Ground state of a quantum graph with one independent loop and four Dirichlet ends

The wires are AB, AC, AD, BE, BM, DF, DG, EH, GI, GJ, HK, JL, KM, KN, EO, HO, JO, MO of length 1. On each, the Hamiltonian is −d²/dx². At an end marked O, ψ = 0. At the vertices A to N, ψ is continuous and its outgoing slopes add up to zero. Bound the lowest level λ₁.

Bounds are rounded outwards (lower ones down, upper ones up), and the tabulated energies are rounded up. Gaps come from the printed bounds.

The total length is 18, and cutting AC, DF, GI, JL or KN would isolate a part from O, so rearrangement onto an interval with one free end gives λ₁ ≥ π²/1296 ≥ 0.00761.

The torsion function w solves −w″ = 1. Its vertex values, named after the vertices, obey Σ(own − neighbour's)/ℓ = Σℓ/2, summed over a vertex's wires, of lengths ℓ:

6A − 2B − 2C − 2D = 3
−2A + 6B − 2E − 2M = 3
−2A + 2C = 1
−2A + 6D − 2F − 2G = 3
−2B + 6E − 2H = 3
−2D + 2F = 1
−2D + 6G − 2I − 2J = 3
−2E + 6H − 2K = 3
−2G + 2I = 1
−2G + 6J − 2L = 3
−2H + 6K − 2M − 2N = 3
−2J + 2L = 1
−2B − 2K + 6M = 3
−2K + 2N = 1

So (A, B, C, D, E, F, G, H, I, J, K, L, M, N) = (1804, 1225, 1907, 1971, 733, 2074, 1726, 665, 1829, 1069, 953, 1172, 829, 1056)/206.

wire | ℓ | w, with x from the first end | maximum | ∫w | ∫w²
AB | 1 | 902/103 − 238x/103 − x²/2 | 8.757 at A | 7.435 | 55.94
AC | 1 | 902/103 + x − x²/2 | 9.257 at C | 9.091 | 82.66
AD | 1 | 902/103 + 135x/103 − x²/2 | 9.568 at D | 9.246 | 85.54
BE | 1 | 1225/206 − 389x/206 − x²/2 | 5.947 at B | 4.836 | 23.86
BM | 1 | 1225/206 − 293x/206 − x²/2 | 5.947 at B | 5.069 | 26.00
DF | 1 | 1971/206 + x − x²/2 | 10.068 at F | 9.901 | 98.06
DG | 1 | 1971/206 − 71x/103 − x²/2 | 9.568 at D | 9.057 | 82.14
EH | 1 | 733/206 + 35x/206 − x²/2 | 3.573 at x = 35/206 | 3.477 | 12.10
GI | 1 | 863/103 + x − x²/2 | 8.879 at I | 8.712 | 75.92
GJ | 1 | 863/103 − 277x/103 − x²/2 | 8.379 at G | 6.867 | 48.01
HK | 1 | 665/206 + 391x/206 − x²/2 | 4.626 at K | 4.011 | 16.25
JL | 1 | 1069/206 + x − x²/2 | 5.689 at L | 5.523 | 30.52
KM | 1 | 953/206 − 21x/206 − x²/2 | 4.626 at K | 4.409 | 19.47
KN | 1 | 953/206 + x − x²/2 | 5.126 at N | 4.960 | 24.62
EO | 1 | 733/206 − 315x/103 − x²/2 | 3.558 at E | 1.862 | 4.53
HO | 1 | 665/206 − 281x/103 − x²/2 | 3.228 at H | 1.697 | 3.75
JO | 1 | 1069/206 − 483x/103 − x²/2 | 5.189 at J | 2.678 | 9.42
MO | 1 | 829/206 − 363x/103 − x²/2 | 4.024 at M | 2.095 | 5.74

For a positive function, the least value of −w″/w is a lower bound (Barta), so λ₁ ≥ 1/max w ≥ 0.09932. As a trial state, w gives λ₁ ≤ ∫w/∫w² ≈ 100.9/704.5, at most 0.1433.

Grounding one more vertex (ψ = 0 there) gives a lowest level of at most λ₂. The new torsion function peaks at 9/2 for A, 13/2 for B, 6.279 for C, 4.084 for D, 8.771 for E, 5.341 for F, 5.191 for G, 103/11 for H, 6.805 for I, 7.254 for J, 9.215 for K, 8.544 for L, 8.636 for M and 337/35 for N. With D grounded it has A = 253/101, B = 304/101, C = 607/202, E = 235/101, F = 1/2, G = 2, H = 499/202, I = 5/2, J = 2, K = 362/101, L = 5/2, M = 545/202, N = 825/202 and peaks at N, so Barta gives λ₂ ≥ 0.244.

With more digits, the energy of w is 100.925/704.530 ≈ 0.14325, and its variance is 18/704.530 − 0.14325² ≈ 0.00503. Temple's bound is 0.14325 − 0.00503/(0.244 − 0.14325), so λ₁ ≥ 0.0933, no better than Barta's 0.09932. Each further step solves −v″ = w and replaces w by v. The table gives its energy and variance, and Temple's bound both with λ₂ ≥ 0.244 and with λ₂ ≥ 0.374, which an exact count of levels proves.

step | upper | variance | lower, with 0.244 | with 0.374 | smaller gap/upper | time so far
1 | 0.1433 | 0.00503 | 0.0933 | 0.1214 | 15% | <1 ms
2 | 0.13564 | 0.000234 | 0.13348 | 0.13465 | 0.73% | 3 ms
3 | 0.1348926 | 2.54×10⁻⁵ | 0.13465 | 0.13478 | 0.083% | 6 ms
4 | 0.1348044 | 3.1×10⁻⁶ | 0.134776 | 0.134791 | 0.0099% | 9 ms